4 fermions (3 up, 1 down) with linear attraction and Coulomb repulsion in 2D

In the 2D continuum (ħ = 1), 4 fermions (3 up, 1 down) have H = Σ pᵢ²/2 + Σ (1/(4rᵢⱼ) + rᵢⱼ), with 6 pairs. Bound the lowest energy E at zero total momentum.

Final and intermediate bounds are rounded outwards (lower ones down, upper ones up), with their coefficients rounded in the safe direction. Gaps come from the printed numbers.

1. Hall and Post's identity. At zero total momentum Σ pᵢ² = Σ (pᵢ − pⱼ)²/4, so H is 1/2 of a sum over pairs of h = −∇² + 1/(2r) + 2r. Total spin at least 1 makes at least 3·4·2/8 + 1 = 4 of the 6 pairs triplets on average, and those are odd in r. Odd levels lie higher, so that least number is the worst case.

2. A Coulomb envelope. Positive powers of r are convex in 1/r, so they lie above their tangents, and −∇² − g/r ≥ −g²/(2ℓ + 1)² at angular momentum ℓ.
Touching at r = 0.76, h ≥ −∇² + 3.04 − 0.6552/r ≥ 3.04 − 0.6552²/1 ≥ 2.6107 for even pairs.
Touching at r = 1.4, h ≥ −∇² + 5.6 − 3.42/r ≥ 5.6 − 3.42²/9 = 4.3004 for odd pairs.
So E ≥ 2.6107 + 2·4.3004 ≥ 11.211.

3. Local energies. If φu > 0 and Q = r(h − ε)(φu)/φ ≥ 0, then h ≥ ε at that angular momentum, by Barta's inequality. The polynomial u is the series solution of Q = 0, cut off and rounded down.
Even pairs are lowest at ℓ = 0.
ε = 3.1, φ = exp(−1.2r): Q = −ru″ − (1 − 2.4r)u′ + (1.7 − 4.54r + 2r²)u.
Then u = 1 + 1.7r gives Q ≥ 2.43r − 5.72r² + 3.4r³ ≥ 0, as 5.72² ≤ 4·2.43·3.4.
ε = 3.33, φ = exp(−1.8r): Q = −ru″ − (1 − 3.6r)u′ + (2.3 − 6.57r + 2r²)u.
Then u = 1 + 2.3r + 1.75r² gives Q ≥ 3.514r² − 6.898r³ + 3.5r⁴ ≥ 0, as 6.898² ≤ 4·3.514·3.5.
ε = 3.43, φ = exp(−2.3r): Q = −ru″ − (1 − 4.6r)u′ + (2.8 − 8.72r + 2r²)u.
Then u = 1 + 2.8r + 3r² + 1.5r³ gives Q ≥ 0.084r² + 4.34r³ − 7.08r⁴ + 3r⁵ ≥ 0, as 7.08² ≤ 4·4.34·3.
Odd pairs are lowest at ℓ = 1.
ε = 4.5, φ = r·exp(−1.5r): Q = −ru″ − (3 − 3r)u′ + (5 − 6.75r + 2r²)u.
Then u = 1 + 1.6r gives Q ≥ 0.2 + 6.05r − 8.8r² + 3.2r³ ≥ 0, as 8.8² ≤ 4·6.05·3.2.
ε = 4.66, φ = r·exp(−2r): Q = −ru″ − (3 − 4r)u′ + (6.5 − 8.66r + 2r²)u.
Then u = 1 + 2.16r + 1.75r² gives Q ≥ 0.02 + 0.02r + 8.669r² − 10.84r³ + 3.5r⁴ ≥ 0, as 10.84² ≤ 4·8.669·3.5.
ε = 4.78, φ = r·exp(−2.3r): Q = −ru″ − (3 − 4.6r)u′ + (7.4 − 10.07r + 2r²)u.
Then u = 1 + 2.46r + 2.43r² + 1.17r³ gives Q ≥ 0.02 + 0.01r + 0.0158r² + 5.253r³ − 6.922r⁴ + 2.34r⁵ ≥ 0, as 6.922² ≤ 4·5.253·2.34.
The first polynomials give E ≥ 3.1 + 2·4.5 = 12.1, and the last E ≥ 3.43 + 2·4.78 = 12.99.

4. A trial state. Fill the unit oscillator's orbitals, labelled by right and left circular quanta: (0,0) (1,0) (0,1) for spin up; (0,0) for spin down. The pair distribution follows from the form factors ⟨a|e^(ik·r)|b⟩, quoted without e^(−x/2), where x = k²/2. Each mode contributes the Laguerre polynomial Lₙ(y) on the diagonal, and the squared modulus (m!/n!)y^(n−m)[Lₘ^(n−m)(y)]² between m < n quanta, with y = x/2. The squared form factors between different orbitals are x/2 for (0,0)(1,0), (0,0)(0,1); x²/4 for (1,0)(0,1).
The diagonal form factors sum to 4 − x, whose square is 16 − 8x + x².
Exchange removes the sum of all squared moduli, 3 + x² (spin up) and 1 (spin down).
Halving the rest, Σ⟨e^(ik·rᵢⱼ)⟩ = (6 − 4x)e^(−x). By Fourier transformation, xʲe^(−x) adds to ⟨rˢ⟩ the Gaussian's value times (−s/2)(1 − s/2)…(j − 1 − s/2).
In Σ⟨1/rᵢⱼ⟩ the powers of x count as 1, 1/2 times √(π/2), which gives (6 − 2)·√(π/2) ≤ 5.0133.
In Σ⟨rᵢⱼ⟩ the powers of x count as 1, −1/2 times √(π/2), which gives (6 + 2)·√(π/2) ≤ 10.027.
No particle can lose a quantum, so the centre of mass is in its ground state, and the relative motion has the oscillator energy 2 + 3 = 5, half of it kinetic.

5. The upper bound. Stretching that state by t gives ⟨H⟩ ≤ 5/(2t²) + 1.2534/t + 10.027t. At t = 0.85, E ≤ 13.458.

Result: 12.99 ≤ E ≤ 13.458. Relative to the trial state's kinetic energy, (5/2)/0.85² ≈ 3.46, the gaps are 64.9% (Coulomb envelope), 39.2% (first polynomial) and 13.5% (last polynomial). The pair's numerical solution, which guided each ε, would give 13.437 (uncertified).

Second case. 4 fermions (3 up, 1 down) have H = Σ pᵢ²/2 + Σ (1/(2rᵢⱼ) + rᵢⱼ), with 6 pairs.

1. Hall and Post's identity. At zero total momentum Σ pᵢ² = Σ (pᵢ − pⱼ)²/4, so H is 1/2 of a sum over pairs of h = −∇² + 1/r + 2r. Total spin at least 1 makes at least 3·4·2/8 + 1 = 4 of the 6 pairs triplets on average, and those are odd in r.

2. A Coulomb envelope.
Touching at r = 0.9, h ≥ −∇² + 3.6 − 0.62/r ≥ 3.6 − 0.62²/1 = 3.2156 for even pairs.
Touching at r = 1.44, h ≥ −∇² + 5.76 − 3.1472/r ≥ 5.76 − 3.1472²/9 ≥ 4.6594 for odd pairs.
So E ≥ 3.2156 + 2·4.6594 ≥ 12.534.

3. Local energies.
Even pairs are lowest at ℓ = 0.
ε = 3.6, φ = exp(−r): Q = −ru″ − (1 − 2r)u′ + (2 − 4.6r + 2r²)u.
Then u = 1 + 2r gives Q ≥ 3.4r − 7.2r² + 4r³ ≥ 0, as 7.2² ≤ 4·3.4·4.
ε = 3.90, φ = exp(−1.7r): Q = −ru″ − (1 − 3.4r)u′ + (2.7 − 6.79r + 2r²)u.
Then u = 1 + 2.7r + 2.4r² gives Q ≥ 0.08r + 6.46r² − 10.9r³ + 4.8r⁴ ≥ 0, as 10.9² ≤ 4·6.46·4.8.
ε = 4.07, φ = exp(−2.2r): Q = −ru″ − (1 − 4.4r)u′ + (3.2 − 8.91r + 2r²)u.
Then u = 1 + 3.2r + 3.852r² + 2.190r³ gives Q ≥ 0.002r + 0.002r² + 7.9946r³ − 11.809r⁴ + 4.38r⁵ ≥ 0, as 11.809² ≤ 4·7.9946·4.38.
Odd pairs are lowest at ℓ = 1.
ε = 4.9, φ = r·exp(−1.5r): Q = −ru″ − (3 − 3r)u′ + (5.5 − 7.15r + 2r²)u.
Then u = 1 + 1.83r gives Q ≥ 0.01 + 8.405r − 11.09r² + 3.66r³ ≥ 0, as 11.09² ≤ 4·8.405·3.66.
ε = 5.14, φ = r·exp(−2.3r): Q = −ru″ − (3 − 4.6r)u′ + (7.9 − 10.43r + 2r²)u.
Then u = 1 + 2.63r + 2.80r² + 1.49r³ gives Q ≥ 0.01 + 0.045r + 0.0991r² + 8.389r³ − 9.941r⁴ + 2.98r⁵ ≥ 0, as 9.941² ≤ 4·8.389·2.98.
ε = 5.21, φ = r·exp(−2.6r): Q = −ru″ − (3 − 5.2r)u′ + (8.8 − 11.97r + 2r²)u.
Then u = 1 + 2.93r + 3.63r² + 2.44r³ + 0.914r⁴ gives Q ≥ 0.01 + 0.01r + 0.0239r² + 0.0089r³ + 5.107r⁴ − 6.061r⁵ + 1.828r⁶ ≥ 0, as 6.061² ≤ 4·5.107·1.828.
The first polynomials give E ≥ 3.6 + 2·4.9 = 13.4, and the last E ≥ 4.07 + 2·5.21 = 14.49.

4. A trial state. As in the last case.

5. The upper bound. Stretching that state by t gives ⟨H⟩ ≤ 5/(2t²) + 2.5067/t + 10.027t. At t = 0.9, E ≤ 14.896.

Result: 14.49 ≤ E ≤ 14.896. Relative to the trial state's kinetic energy, (5/2)/0.9² ≈ 3.09, the gaps are 76.4% (Coulomb envelope), 48.4% (first polynomial) and 13.1% (last polynomial). The pair's numerical solution would give 14.819 (uncertified).